Building a superpotential for a shifted logarithmic potential, one function at a time

In the continuum in three dimensions, H = −∇² + V(r) (ħ = 1, mass ½), with V(r) = 0.5 ln(1 + r). Bound the lowest level E with ℓ = 0 and with ℓ = 1 by factorizing H. Errors are relative to the kinetic energy.

Bounds are rounded outwards (lower ones down, upper ones up). Errors come from the printed numbers, unless stated otherwise.

For ℓ = 0 and any φ(r), let A = d/dr − 1/r + φ. On reduced radial functions H = A†A + L, where L = V + φ′ + 2φ/r − φ², so E ≥ inf L (Barta), as A†A ≥ 0. If the solution of Au = 0 has a finite norm and energy, it gives the upper bound ⟨L⟩. Maximizing inf L is a convex problem. Of 27 candidate terms, each step adds the one that does best and can be rounded and proved in interval arithmetic, with near ties going to the shorter formula. A few of the others, picked by rank, are compared with it, using unrounded and uncertified optima. The tables give each step's bounds, L at a few radii, and the time to round and prove the lower bound. Errors are measured from the middle of the node count's interval.

1. Alone, r e^(−0.2r) leaves an error of 23%. Using r/√(4 + r²) instead would make it about the same, and using a constant instead would make it 2.1 times as large. With φ = 0.277r e^(−0.2r), L = 0.5 ln(1 + r) + 0.831e^(−0.2r) − 0.0554r e^(−0.2r) − 0.076729r²e^(−0.4r) ≥ 0.83, tightest at r ≈ 0 and 4.2.
2. Adding r e^(−0.04r²) removes 79% of the error. That gain would be 65% as large with e^(−r), 62% with a constant and 44% with r/√(1 + r²). With φ = 0.42r e^(−0.2r) − 0.13r e^(−0.04r²), L = 0.5 ln(1 + r) + 1.26e^(−0.2r) − 0.084r e^(−0.2r) − 0.39e^(−0.04r²) + 0.0104r²e^(−0.04r²) − 0.1764r²e^(−0.4r) + 0.1092r²e^(−0.04r(5 + r)) − 0.0169r²e^(−0.08r²) ≥ 0.8626, tightest at r ≈ 2.7.
3. Adding r/√(4 + r²) removes 51% of the error. That gain would be 30% as large with r e^(−0.25r²), under 1% with 1/√r and under 1% with a constant. With φ = 0.5r e^(−0.2r) − 0.13r e^(−0.04r²) − 0.162r/√(4 + r²), φ′ = 0.1(5 − r)e^(−0.2r) + 0.0052(2r² − 25)e^(−0.04r²) − 0.648/(4 + r²)^(3/2) and L ≥ 0.867, tightest at r ≈ 0, 2.6 and 6.1.
4. Adding a constant removes 54% of the error. That gain would be about as large with e^(−r). With φ = 0.533r e^(−0.2r) − 0.12r e^(−0.04r²) − 0.257r/√(4 + r²) + 0.0012, φ′ = 0.1066(5 − r)e^(−0.2r) + 0.0048(2r² − 25)e^(−0.04r²) − 1.028/(4 + r²)^(3/2) and L ≥ 0.8693, tightest at r ≈ 1.0, 2.7 and 5.3.
5. Adding e^(−0.5r) removes 71% of the error. That gain would be 92% as large with 1/(5 + r). The term r e^(−0.2r) drops out. With φ = −0.042r e^(−0.04r²) − 0.268r/√(4 + r²) + 0.9367 − 0.9367e^(−0.5r), φ′ = 0.00168(2r² − 25)e^(−0.04r²) − 1.072/(4 + r²)^(3/2) + 0.46835e^(−0.5r) and L ≥ 0.8707, tightest at r ≈ 1.2, 3.1 and 6.4.

A validated node count gives 0.87126585 < E < 0.87126586, with a kinetic energy near 0.182.
step | lower | error | upper | error | L(0.5) | L(1.7) | L(3) | L(4.8) | L(8) | time
1 | 0.83 | 23% | u ∉ L² | – | 0.914 | 0.909 | 0.850 | 0.836 | 0.977 | 10 ms
2 | 0.8626 | 4.8% | u ∉ L² | – | 0.9055 | 0.8742 | 0.8637 | 0.8730 | 0.8811 | 40 ms
3 | 0.867 | 2.3% | u ∉ L² | – | 0.8851 | 0.8714 | 0.8679 | 0.8712 | 0.8959 | 60 ms
4 | 0.8693 | 1.1% | u ∉ L² | – | 0.8709 | 0.8697 | 0.8694 | 0.8698 | 0.9150 | 0.1 s
5 | 0.8707 | 0.31% | 0.8712743 | 0.0046% | 0.87527 | 0.87123 | 0.87072 | 0.87156 | 0.87564 | 0.1 s

Refitting without one term multiplies the final unrounded error by 14 (r e^(−0.04r²)), 15 (r/√(4 + r²)), 56 (a constant) and 56 (e^(−0.5r)). At step 2 the dual optimum (uncertified), the lowest-energy distribution that these terms can't rule out, puts probabilities 0.936 and 0.064 at r ≈ 2.77 and 6.58. Its ⟨r⟩ ≈ 3.01 and ⟨V⟩ ≈ 0.686 compare with the true 3.24 and 0.689.

For ℓ = 1, L = V + φ′ + 4φ/r − φ².

1. Alone, r/√(4 + r²) leaves an error of 16%. Using a constant instead would make it 1.5 times as large, and using 1/(20 + r) instead would make it 2.1 times as large. With φ = 0.5r/√(4 + r²), L = 0.5 ln(1 + r) + 2.5/√(4 + r²) − 0.25r²/(4 + r²) − 0.5r²/(4 + r²)^(3/2) ≥ 1.064, tightest at r ≈ 5.0. Here u = r² exp(−0.5√(4 + r²)).
2. Adding r/√(400 + r²) removes 51% of the error. That gain would be 93% as large with r/(400 + r²). With φ = 0.38r/√(4 + r²) + 0.53r/√(400 + r²), L = 0.5 ln(1 + r) + 1.9/√(4 + r²) + 2.65/√(400 + r²) − 0.1444r²/(4 + r²) − 0.4028r²/√(1600 + 404r² + r⁴) − 0.38r²/(4 + r²)^(3/2) − 0.2809r²/(400 + r²) − 0.53r²/(400 + r²)^(3/2) ≥ 1.081, tightest at r ≈ 0 and 5.9. Here u = r² exp(−0.53√(400 + r²) − 0.38√(4 + r²)).
3. Adding 1/r removes 57% of the error. That gain would be about as large with r e^(−r²). With φ = 0.31r/√(4 + r²) + 0.657r/√(400 + r²) + 0.002/r, L = 0.005996/r² + 0.5 ln(1 + r) + 1.54876/√(4 + r²) + 3.282372/√(400 + r²) − 0.0961r²/(4 + r²) − 0.40734r²/√(1600 + 404r² + r⁴) − 0.31r²/(4 + r²)^(3/2) − 0.431649r²/(400 + r²) − 0.657r²/(400 + r²)^(3/2) ≥ 1.0903, tightest at r ≈ 4.3 and 22.

A validated node count gives 1.0974120 < E < 1.0974121, with a kinetic energy near 0.206.
step | lower | error | upper | error | L(1) | L(3.3) | L(5) | L(7.3) | L(10) | time
1 | 1.064 | 16% | 1.1011 | 1.8% | 1.370 | 1.100 | 1.065 | 1.094 | 1.157 | 20 ms
2 | 1.081 | 8.0% | 1.0989 | 0.72% | 1.256 | 1.111 | 1.083 | 1.083 | 1.092 | 50 ms
3 | 1.0903 | 3.5% | 1.097491 | 0.038% | 1.1519 | 1.0951 | 1.0915 | 1.1005 | 1.1052 | 90 ms

These factorizations alone put the excitation energy between 0.2190 and 0.2268.